Barta's bound for the XXZ model on an octahedron

For 6 spins 1/2, H = Σ (−SᵢˣSⱼˣ − SᵢʸSⱼʸ − 0.5 SᵢᶻSⱼᶻ) over 12 bonds: 1–2, 1–3, 1–4, 1–5, 2–3, 2–5, 2–6, 3–4, 3–6, 4–5, 4–6, 5–6. Bound the lowest energy E with total Sᶻ = 0, and the step from E to the lowest energy with Sᶻ = 1.

Bounds are rounded outwards (lower ones down, upper ones up) unless marked “about”, and the stars' minima are rounded down. Errors and the step's range come from the printed bounds.

Every exchange element is −1/2, though the graph has odd loops, so E ≥ min Hψ/ψ for any ψ > 0 on the 20 configurations with 3 spins down. If a counts antiparallel bonds, ψ = 1 has Hψ/ψ = −1.5 − 0.25a. As a is at most 8 and averages 12×2×3×3/(6×5) = 36/5, −3.5 ≤ E ≤ −3.300.

Take ψ = tᵃ with t = 1.05. Exchanging an antiparallel bond's spins adds −½t^(the change in a) to the diagonal energy. The worst configuration at each a:
a | configurations | down spins of the worst | Hψ/ψ
8 | 12 | {1,2,4} | 0.5 − ½(4 + 4t⁻²) ≥ −3.315
6 | 8 | {1,2,3} | −½(6t²) ≥ −3.308
So E ≥ −3.315. Raising t worsens the row a = 6, and lowering it a = 8. Numerically, those values of a hold 35% and 65% of the true state's weight.

For comparison, a star of d bonds with Sᶻ = m has its lowest level at −Δ/4 − ½√((d+1)²/4 + (Δ² − 1)m²) if |m| ≤ (d − 1)/2, where Δ = −0.5 is the zz coupling. Its polarized states, at Δd/4, lie higher. H is half the sum of the stars of 4 bonds around every site, with the minima 0.125 − ½√(2.5² − 0.75×0.5²), so E ≥ ½(−6×1.107) = −3.321.

The eigenvector certifies −3.31174 ≤ E ≤ −3.31173. Barta's and Rayleigh's bounds, each optimized, with parameters counted after symmetry and errors relative to that upper end:
  tᵃ (1 parameter): −3.31174 (<0.001%) and −3.31173 (<0.001%)
  + pairs at distance 2 (1 parameter): −3.31174 (<0.001%) and −3.31173 (<0.001%)
Rayleigh's best t is about 1.051, and at its unrounded value Barta's bound is about −3.31174.

With 2 spins down, such functions give [−3.1085, −3.10849]. So by them alone the step lies between −3.1085 + 3.31173 = 0.20323 and −3.10849 + 3.31174 = 0.20325. That sector's eigenvector certifies [−3.10850, −3.10849], and the two eigenvectors put the difference in [0.20323, 0.20325].